A one-dimensional cluster A₃BC with contact forces

The real line holds three bosons A of mass 1, one particle B of mass 2 and a fixed centre C. H = Σpᵢ²/2mᵢ + Σgᵢⱼδ(xᵢ − xⱼ) over ten pairs (ħ = 1), where g(AA) = −3, g(AB) = −2, g(AC) = −1 and g(BC) = −1. Is A₃BC stable, and where is the bottom E of its spectrum?

Decimal bounds, including those on the margin of stability, are rounded outwards (lower ones down, upper ones up). Percentages come from the printed bounds.

A pair of reduced mass μ has the cusp exp(−κ|x|), with κ = −μg: κ(AA) = 3 × 1/2 = 3/2, κ(AB) = 2 × 2/3 = 4/3, κ(AC) = 1 × 1 = 1 and κ(BC) = 1 × 2 = 2. So A₂ is bound at −½ × 3/2 × 3 = −9/4, AB is bound at −½ × 4/3 × 2 = −4/3, AC is bound at −½ × 1 × 1 = −1/2 and BC is bound at −½ × 2 × 1 = −1.

Share each particle's kinetic energy equally among its attractive pairs (four for A, four for B), which then have reduced masses μ(AA) = 2, μ(AB) = 8/3, μ(AC) = 4 and μ(BC) = 8. That gives E ≥ −Σμg²/2 = −53.

Barta: E is at least the least Hψ/ψ of any positive ψ. The product ψ of the ten cusps cancels every δ, and decays in each gap at the rate a = Σκ of the pairs spanning it. With vᵢ = −∂ᵢ ln ψ/mᵢ, the ten orderings up to reflection have
ordering | a | v | Hψ/ψ = −Σ½mv² | probability
AAABC | 16/3, 23/3, 7, 5 | −16/3, −7/3, 2/3, 1, 0 | −109/6 | 0.1314
AAACB | 16/3, 23/3, 7, 6 | −16/3, −7/3, 2/3, 0, 3 | −157/6 | 0.1095
AABAC | 16/3, 23/3, 25/3, 5 | −16/3, −7/3, −1/3, 10/3, 0 | −407/18 | 0.1104
AABCA | 16/3, 23/3, 25/3, 16/3 | −16/3, −7/3, −1/3, 0, 16/3 | −563/18 | 0.1035
AACAB | 16/3, 23/3, 26/3, 6 | −16/3, −7/3, 0, 8/3, 3 | −59/2 | 0.0884
AACBA | 16/3, 23/3, 26/3, 16/3 | −16/3, −7/3, 0, 5/3, 16/3 | −611/18 | 0.0995
ABAAC | 16/3, 26/3, 25/3, 5 | −16/3, −5/3, 1/3, 10/3, 0 | −407/18 | 0.0976
ABACA | 16/3, 26/3, 25/3, 16/3 | −16/3, −5/3, 1/3, 0, 16/3 | −563/18 | 0.0915
ACAAB | 16/3, 25/3, 26/3, 6 | −16/3, 0, −1/3, 8/3, 3 | −161/6 | 0.0814
BAAAC | 6, 26/3, 25/3, 5 | −3, −8/3, 1/3, 10/3, 0 | −109/6 | 0.0868
The least value, in AACBA, proves E ≥ −611/18 ≥ −33.9445. The probabilities go as 1/Πa, and averaging with their unrounded values gives E ≤ −408433/15830 ≤ −25.8012.

The v need not be a gradient. Squaring ∂ᵢ + mᵢvᵢ proves E ≥ −max Σ½mv² whenever the separation speeds of two neighbours, before and after their exchange, add up to at least −2g: 6 for AA, 4 for AB, 2 for AC and 2 for BC. The centre C keeps v = 0. The optimum rounds to this, with v reversed and negated in mirror images.
ordering | v | Σ½mv²
AAABC | −6.45, −3.45, −0.45, 0.53, 0 | 27.13465
AAACB | −5.79, −2.79, 0.21, 0, 2.53 | 27.07705
AABAC | −6.16, −3.16, −0.93, 2.09, 0 | 27.01455
AABCA | −5.53, −2.53, −0.49, 0, 4.09 | 27.09505
AACAB | −5.08, −2.08, 0, 2.21, 3.09 | 27.05655
AACBA | −4.94, −1.94, 0, 1.51, 4.63 | 27.08215
ABAAC | −5.98, −2.55, −0.78, 2.22, 0 | 27.1511
ABACA | −5.3, −2.02, −0.06, 0, 4.22 | 27.0314
ACAAB | −4.39, 0, −0.08, 2.92, 3.64 | 27.15205
BAAAC | −4.18, −3.61, −0.61, 2.39, 0 | 27.03055
In AACBA, for instance, AA has 2 × 3 = 6, AC has 1.94 + 0.06 = 2 with ACABA, CB has 1.51 + 0.49 = 2 with AABCA and BA has 3.12 + 0.88 = 4 with AACAB. Hence E ≥ −27.15205.

For an upper bound, let the rate in a gap depend freely on the two groups that it separates: a = 5.2 for A–A₂BC, 6.4 for B–A₃C, 7.1 for C–A₃B, 7.9 for A₂–ABC, 9.1 for AB–A₂C, 9.3 for AC–A₂B and 8 for BC–A₃.
ordering | probability, rounded to sum to 1 | v | Σ½mv² | contacts Σga
AAABC | 0.1050 | −5.2, −2.7, −0.1, 0.45, 0 | 17.37 | −15.6 − 23.7 − 16 − 7.1 = −62.4
AAACB | 0.1165 | −5.2, −2.7, −0.1, 0, 3.2 | 27.41 | −15.6 − 23.7 − 8 − 6.4 = −53.7
AABAC | 0.0904 | −5.2, −2.7, −0.7, 2.2, 0 | 20.08 | −15.6 − 15.8 − 18.6 − 7.1 = −57.1
AABCA | 0.1234 | −5.2, −2.7, −0.7, 0, 5.2 | 31.18 | −15.6 − 15.8 − 9.3 − 5.2 = −45.9
AACAB | 0.1024 | −5.2, −2.7, 0, 2.7, 3.2 | 31.05 | −15.6 − 7.9 − 9.1 − 12.8 = −45.4
AACBA | 0.1261 | −5.2, −2.7, 0, 1.95, 5.2 | 34.49 | −15.6 − 7.9 − 9.1 − 10.4 = −43
ABAAC | 0.0784 | −5.2, −1.95, −0.2, 2.2, 0 | 19.76 | −10.4 − 18.2 − 27.9 − 7.1 = −63.6
ABACA | 0.1071 | −5.2, −1.95, −0.2, 0, 5.2 | 30.86 | −10.4 − 18.2 − 9.3 − 5.2 = −43.1
ACAAB | 0.0870 | −5.2, 0, 0.2, 2.7, 3.2 | 27.43 | −5.2 − 9.3 − 27.3 − 12.8 = −54.6
BAAAC | 0.0637 | −3.2, −2.7, −0.2, 2.2, 0 | 16.33 | −12.8 − 27.3 − 27.9 − 7.1 = −75.1
The unrounded entries give E ≤ −26.3555, and sums of 3, 8 and 24 such functions, with identical particles told apart and then symmetrized, give −26.5320, −26.6282 and −26.7479 (4.2 s).

Against E ≤ −26.7479, relative gaps are 98% for shared kinetic energy, 27% for Barta and 1.2% for the unrounded v, whose bound is −27.0812 (30 ms). Uncertified, the optimum's multipliers (and the trial state) give probability 0.168 (0.147) to AACBA, 0.142 (0.132) to AABCA and 0.126 (0.123) to AAACB, the trial state's three likeliest orderings, while ⟨δ⟩ is 2.70 (2.66) for AA, 2.80 (2.78) for AB, 3.07 (2.98) for AC and 3.85 (3.81) for BC.

The same bound on the fragments gives thresholds of at least −17.9399 for C + A₃B, at least −13.7100 for B + A₃C, at least −11.8291 for A + A₂BC, −10 for BC + A₃, at least −7.0652 for AC + A₂B, at least −6.1454 for A₂ + ABC and at least −5.6243 for AB + A₂C. So A₃BC is stable, by at least 8.8080, or about 33% of |E|.